Two-dimensional H₂⁺ at a bond length of 1 in an elliptical cavity: a lower bound from the local energy, built term by term

An electron moves in the xz plane around two fixed nuclei on the z axis: A, of charge 1, at z = −0.5, and B, of charge 1, at z = 0.5. Its distances are a from A and b from B. A hard wall confines it to a + b ≤ 3. E is the ground-state energy. In atomic units, without the constant Coulomb energy between A and B,
  H = −∇²/2 + V, with V = −1/a − 1/b.
A large variational calculation gives E ≈ −3.41154 (computed). The task is to prove a lower bound without a basis set.

The configurations are |a − b| ≤ 1 ≤ a + b ≤ 3. Let c = (a² + b² − 1)/(2ab), the cosine of the angle between the directions to A and B. The lowest state is unique and has no nodes, so it is a function of a and b that is symmetric in a and b. With Δ = ∇²,
  |∇a|² = 1, |∇b|² = 1, ∇a·∇b = c, Δa = 1/a, Δb = 1/b.

The local energy of φ = exp(−S) is
  W = Hφ/φ = V + ΔS/2 − |∇S|²/2.
For any state ψ of this form, integration by parts gives ⟨ψ|H − W|ψ⟩ = ∫|∇ψ − ψ∇φ/φ|²/2 ≥ 0, so E ≥ inf W (Barta's inequality). Here S must be finite inside the region. It may have cusps, but no kink across a line, which would add a delta function to W. W is concave in the coefficients of S, so optimizing them is a convex problem with one constraint for each configuration, and only a few constraints are active. Adding a multiple of f to S changes W at the rate Δf/2 − ∇S·∇f. It can raise the best bound by at most its coefficient times the sum of these rates, weighted by the active constraints' Lagrange multipliers. Limits are for ε → 0⁺. Where W diverges, the constraint is that its leading coefficient is not negative, and the rates are those of that coefficient. The rates use the printed coefficients. Multipliers and optimized values are only computed. The multipliers add up to 1, apart from those where W diverges, and negligible ones are left out. “Proved” means that W ≥ the bound, with its denominators cleared, was verified rigorously for all configurations by Bernstein subdivision. Proved bounds are rounded down, and the gaps and their percentages come from the bounds and E as printed.

Start with S = α(a + b) + β ln(3 − a − b), for which
  W = (α − 2)/(2a) + (α − 2)/(2b) − β/(2a(3 − a − b)) − β/(2b(3 − a − b)) − β/(3 − a − b)² − βc/(3 − a − b)² − (α − β/(3 − a − b))² − c(α − β/(3 − a − b))².
With β = 0 and α = 2, E ≥ −8 is proved, which leaves a gap of 4.6 to the computed E.
At the optimum, the active constraints are:
  (1) a = 1.79, b = 0.79 (on the axis, on the side of B): multiplier 0.75
  (2) a = 1.87, b = 0.87 (on the axis, on the side of B): multiplier 0.25
  (3) a = 1 + ε, b = ε (at B): εW → α/2 − β/4 − 1, multiplier 14
Constraint (1) lies on a = 1 + b, where
  W = (α − 2)/(2b) + (α − 2)/(2(1 + b)) − β/(4b(1 − b)) − β/(2(1 − b)²) − β/(4(1 − b²)) − (2α − β/(1 − b))²/2.

Each new term comes from a scan of simple ones, with constants sized from the variational wave function. Every candidate in turn is added, with all the coefficients roughly optimized, and one is picked by how much of the gap it closes, with a penalty for a long Δf. The other candidates shown are sampled afterwards, favouring those that gain, but leaving out any that beat it or nearly tie. Pairs of the candidates shown are tried too, though some may be skipped. A pair is kept only if it looks clearly better than those tried that include the term picked and have no tiny coefficient. The search also tries dropping a term that it added earlier, or changing any constant in it. These tries are reported only when they are adopted.

Round 1. About 45 candidates are tried for a term γf, including these:
  f = b/(0.5 + a) + a/(0.5 + b), Δf = 1/(b(0.5 + a)) − b/(a(0.5 + a)²) − 2c/(0.5 + a)² + 2b/(0.5 + a)³ + 1/(a(0.5 + b)) − a/(b(0.5 + b)²) − 2c/(0.5 + b)² + 2a/(0.5 + b)³.
  f = (a − b)²/(1 + (a − b)²), Δf = 2(1 − 5a² + 10ab − 5b² + 2a⁴ − 8a³b + 12a²b² − 8ab³ + 2b⁴)/(ab(1 + a² − 2ab + b²)³).
  f = (a − b)², Δf = 8 − 2a/b − 2b/a − 4c.
  f = ab/(a + b), Δf = −(2ab − a⁴ − a³b − ab³ − b⁴)/(ab(a + b)³).
  f = a/(2 + a) + b/(2 + b), Δf = 1/(a(2 + a)) − 3/(2 + a)² + 2a/(2 + a)³ + 1/(b(2 + b)) − 3/(2 + b)² + 2b/(2 + b)³.
With all the coefficients optimized again:
  f | rates at (1), (2), (3) | weighted sum | best γ | bound
  b/(0.5 + a) + a/(0.5 + b) | −0.064, −0.097, −1.7 | −24 | −0.37 | −4.5
  (a − b)²/(1 + (a − b)²) | −0.18, −0.15, −0.25 | −3.7 | −0.99 | −4.9
  (a − b)² | −0.71, −0.61, −1 | −15 | −0.41 | −3.7
  ab/(a + b) | −2.0, −2.0, 0.5 | 5 | 1.9 | −4.2
  a/(2 + a) + b/(2 + b) | −1.5, −1.4, 0.25 | 2.0 | 7.3 | −4.7
Keep (a − b)², so that S = α(a + b) + β ln(3 − a − b) + γ(a − b)².
With γ = −0.4, β = −0.3 and α = 1.11, E ≥ −3.7 is proved, which leaves a gap of 0.29.
At the optimum, the active constraints are:
  (1) a = 0.94, b = 0.12 (on the side of B): multiplier 0.59
  (2) a = 1.48, b = 0.66 (on the side of B): multiplier 0.41

Round 2. About 45 candidates are tried for a term δf, including these:
  f = (a + b)², Δf = 8 + 2a/b + 2b/a + 4c.
  f = ln(a + b), Δf = 1/(ab(a + b)²).
  f = ab, Δf = a/b + b/a + 2c.
  f = (a − b)⁶, Δf = 6(a − b)⁵/a − 6(a − b)⁵/b + 60(1 − c)(a − b)⁴.
  f = (a − b)⁴, Δf = 4(a − b)³/a − 4(a − b)³/b + 24(1 − c)(a − b)².
With all the coefficients optimized again:
  f | rates at (1), (2) | weighted sum | best δ | bound
  (a + b)² | 8.12, −14.5 | −1.2 | −0.051 | −3.650
  ln(a + b) | 2.6, −2.4 | 0.55 | 0.058 | −3.677
  ab | 2.0, −3.6 | −0.30 | −0.21 | −3.650
  (a − b)⁶ | 16, 1.8 | 10 | 0.017 | −3.563
  (a − b)⁴ | 7.9, 0.91 | 5.0 | 0.042 | −3.511
Keep (a − b)⁴, so that S = α(a + b) + β ln(3 − a − b) + γ(a − b)² + δ(a − b)⁴.
With δ = 0.04, γ = −0.4673, β = −0.32 and α = 1.067, E ≥ −3.515 is proved, which leaves a gap of 0.10.
At the optimum, the active constraints are:
  (1) a = 0.83, b = 0.24 (on the side of B): multiplier 0.51
  (2) a = 1.36, b = 0.77 (on the side of B): multiplier 0.43
  (3) a = 1.03, b = 0.03 (on the axis, on the side of B): multiplier 0.06

Round 3. About 40 candidates are tried for a term ηf, including these:
  f = a²/(0.2 + a²) + b²/(0.2 + b²), Δf = 4/(0.2 + a²) − 12a²/(0.2 + a²)² + 8a⁴/(0.2 + a²)³ + 4/(0.2 + b²) − 12b²/(0.2 + b²)² + 8b⁴/(0.2 + b²)³.
  f = (a − b)⁶.
  f = (a + b)³, Δf = 3a²/b + 21a + 3b²/a + 21b + 12ac + 12bc.
  f = 1/(a + b), Δf = −1/(a(a + b)²) − 1/(b(a + b)²) + 4(1 + c)/(a + b)³.
With all the coefficients optimized again:
  f | rates at (1), (2), (3) | weighted sum | best η | bound
  a²/(0.2 + a²) + b²/(0.2 + b²) | 1.35, −1.95, 8.28 | 0.35 | no gain (meaning under about 1% of what is left to gain)
  (a − b)⁶ | 6.0, 1.1, −97 | −2.3 | −0.0083 | −3.492
  (a + b)³ | 8.5, −31, 54 | −5.8 | −0.020 | −3.445
  1/(a + b) | −0.97, 1.2, −7.5 | −0.43 | −0.021 | −3.507
Keep (a + b)³, so that S = α(a + b) + β ln(3 − a − b) + γ(a − b)² + δ(a − b)⁴ + η(a + b)³.
With η = −0.02, δ = 0.04, γ = −0.461, β = −0.95 and α = 0.827, E ≥ −3.447 is proved, which leaves a gap of 0.035.
At the optimum, the active constraints are:
  (1) a = 0.88, b = 0.29 (on the side of B): multiplier 0.74
  (2) a = 1.08, b = 0.08 (on the axis, on the side of B): multiplier 0.18
  (3) a = 1.53, b = 0.94 (on the side of B): multiplier 0.08

Round 4. About 35 candidates are tried for a term ζf, including these:
  f = ab/(a + b).
  f = ln(0.5 + (a − b)²), Δf = 4(1 + 2a − 2b)(1 − 2a + 2b)/(ab(1 + 2a² − 4ab + 2b²)²).
  f = 1/(a + b).
  f = ln(a² + b²), Δf = 4/(a² + b²)².
  f = (a − b)⁶.
  f = b/(2 + a) + a/(2 + b), Δf = 1/(b(2 + a)) − b/(a(2 + a)²) − 2c/(2 + a)² + 2b/(2 + a)³ + 1/(a(2 + b)) − a/(b(2 + b)²) − 2c/(2 + b)² + 2a/(2 + b)³.
With all the coefficients optimized again:
  f | rates at (1), (2), (3) | weighted sum | best ζ | bound
  ab/(a + b) | −0.52, 2.6, −2.0 | −0.077 | −0.012 | −3.444
  ln(0.5 + (a − b)²) | 0.75, −7.7, 0.13 | −0.82 | −0.021 | −3.430
  1/(a + b) | 0.56, 1.3, 1.4 | 0.76 | 0.014 | −3.436
  ln(a² + b²) | 1.1, −3.5, −5.9 | −0.29 | −0.0051 | −3.444
  (a − b)⁶ | 4.7, −35, 0.84 | −2.8 | −0.0079 | −3.427
  b/(2 + a) + a/(2 + b) | 0.324, −0.908, −1.39 | −0.035 | −0.13 | −3.442
Keep (a − b)⁶, so that S = α(a + b) + β ln(3 − a − b) + γ(a − b)² + δ(a − b)⁴ + η(a + b)³ + ζ(a − b)⁶.
With ζ = −0.008, η = −0.02, δ = 0.0564, γ = −0.4723, β = −0.955 and α = 0.82, E ≥ −3.4275 is proved, which leaves a gap of 0.016.
At the optimum, the active constraints are:
  (1) a = 0.81, b = 0.37 (on the side of B): multiplier 0.59
  (2) a = 1.05, b = 0.11 (on the side of B): multiplier 0.33
  (3) a = 1.7, b = 0.76 (on the side of B): multiplier 0.05
  (4) a = 1.45, b = 1.01 (on the side of B): multiplier 0.03

Round 5. About 30 candidates are tried for a term κf, including these:
  f = ln(a + b).
  f = ab/(a + b).
  f = a²/(2 + a) + b²/(2 + b), Δf = 4/(2 + a) − 5a/(2 + a)² + 2a²/(2 + a)³ + 4/(2 + b) − 5b/(2 + b)² + 2b²/(2 + b)³.
  f = 1/(a + b).
  f = ln(a² + b²).
  f = 1/(a² + b²), Δf = −8(1 − a² − b²)/(a² + b²)³.
With all the coefficients optimized again:
  f | rates at (1), (2), (3), (4) | weighted sum | best κ | bound
  ln(a + b) | −0.20, −0.029, −3.5, −3.1 | −0.40 | −0.029 | −3.4169
  ab/(a + b) | −0.58, 1.2, −2.2, −1.8 | −0.11 | −0.013 | −3.4261
  a²/(2 + a) + b²/(2 + b) | 0.64, 0.21, −4.3, −3.9 | 0.11 | 0.050 | −3.4237
  1/(a + b) | 0.57, 0.98, 1.5, 1.4 | 0.78 | 0.015 | −3.4178
  ln(a² + b²) | 1.3, −1.7, −6.0, −5.8 | −0.27 | −0.0021 | −3.4266
  1/(a² + b²) | 0.69, 3.3, 2.0, 2.2 | 1.7 | 0.0015 | −3.4252
Keep ln(a + b), so that S = α(a + b) + β ln(3 − a − b) + γ(a − b)² + δ(a − b)⁴ + η(a + b)³ + ζ(a − b)⁶ + κ ln(a + b).
With κ = −0.03, ζ = −0.008, η = −0.0226, δ = 0.056, γ = −0.47076, β = −0.9829 and α = 0.84244, E ≥ −3.417 is proved, which leaves a gap of 0.0055.
At the optimum, the active constraints are:
  (1) a = 0.91, b = 0.47 (on the side of B): multiplier 0.83
  (2) a = 0.97, b = 0.03 (between A and B, on the side of B): multiplier 0.08
  (3) a = 1.48, b = 1.04 (on the side of B): multiplier 0.05
  (4) a = 1.16, b = 0.22 (on the side of B): multiplier 0.04
Constraint (2) lies on a = 0.5 + 0.5ℓ, b = 0.5 − 0.5ℓ for some ℓ, where
  W = 4γ + 24δℓ² + 60ζℓ⁴ + (2α − β + 6η + 2κ − 4)/(2(1 + ℓ)) + 2γℓ/(1 + ℓ) + 4δℓ³/(1 + ℓ) + 6ζℓ⁵/(1 + ℓ) + (2α − β + 6η + 2κ − 4)/(2(1 − ℓ)) − 2γℓ/(1 − ℓ) − 4δℓ³/(1 − ℓ) − 6ζℓ⁵/(1 − ℓ) − (4γℓ + 8δℓ³ + 12ζℓ⁵)²/2.

Round 6. About 30 candidates are tried for a term νf, including these:
  f = a/(0.2 + a) + b/(0.2 + b), Δf = 1/(a(0.2 + a)) − 3/(0.2 + a)² + 2a/(0.2 + a)³ + 1/(b(0.2 + b)) − 3/(0.2 + b)² + 2b/(0.2 + b)³.
  f = (a − b)²/(0.5 + (a − b)²), Δf = 4(1 + 2a − 2b − 2a² + 4ab − 2b²)(1 − 2a + 2b − 2a² + 4ab − 2b²)/(ab(1 + 2a² − 4ab + 2b²)³).
  f = ln(0.5 + a² + b²), Δf = 32/(1 + 2a² + 2b²)².
  f = ln(0.2 + (a − b)²), Δf = 10(1 − 7a² + 14ab − 7b²)/(ab(1 + 5a² − 10ab + 5b²)²).
With all the coefficients optimized again:
  f | rates at (1), (2), (3), (4) | weighted sum | best ν | bound
  a/(0.2 + a) + b/(0.2 + b) | −1.2, 41, −0.92, −3.2 | 2.1 | no gain
  (a − b)²/(0.5 + (a − b)²) | −0.016, −8.1, −0.0044, −0.93 | −0.70 | −0.0024 | −3.4155
  ln(0.5 + a² + b²) | −0.57, 3.8, −5.4, −2.1 | −0.52 | no gain
  ln(0.2 + (a − b)²) | 0.60, −25, 0.17, −2.9 | −1.6 | −0.00085 | −3.4158
Keep (a − b)²/(0.5 + (a − b)²), so that S = α(a + b) + β ln(3 − a − b) + γ(a − b)² + δ(a − b)⁴ + η(a + b)³ + ζ(a − b)⁶ + κ ln(a + b) + ν(a − b)²/(0.5 + (a − b)²).
With ν = −0.0024, κ = −0.03, ζ = −0.0065, η = −0.0226, δ = 0.0524, γ = −0.467, β = −0.983 and α = 0.8421, E ≥ −3.4157 is proved, which leaves a gap of 0.0042.

In all, S = 0.8421(a + b) − 0.983 ln(3 − a − b) − 0.467(a − b)² + 0.0524(a − b)⁴ − 0.0226(a + b)³ − 0.0065(a − b)⁶ − 0.03 ln(a + b) − 0.0024(a − b)²/(0.5 + (a − b)²)
gives E ≥ −3.4157. The gap is 0.091% of the first one. Optimized, all the terms give −3.4155, and leaving out one that was added earlier would give:
  without (a − b)²: −3.63
  without (a − b)⁴: −3.441
  without (a + b)³: −3.482
  without (a − b)⁶: −3.4231
  without ln(a + b): −3.4255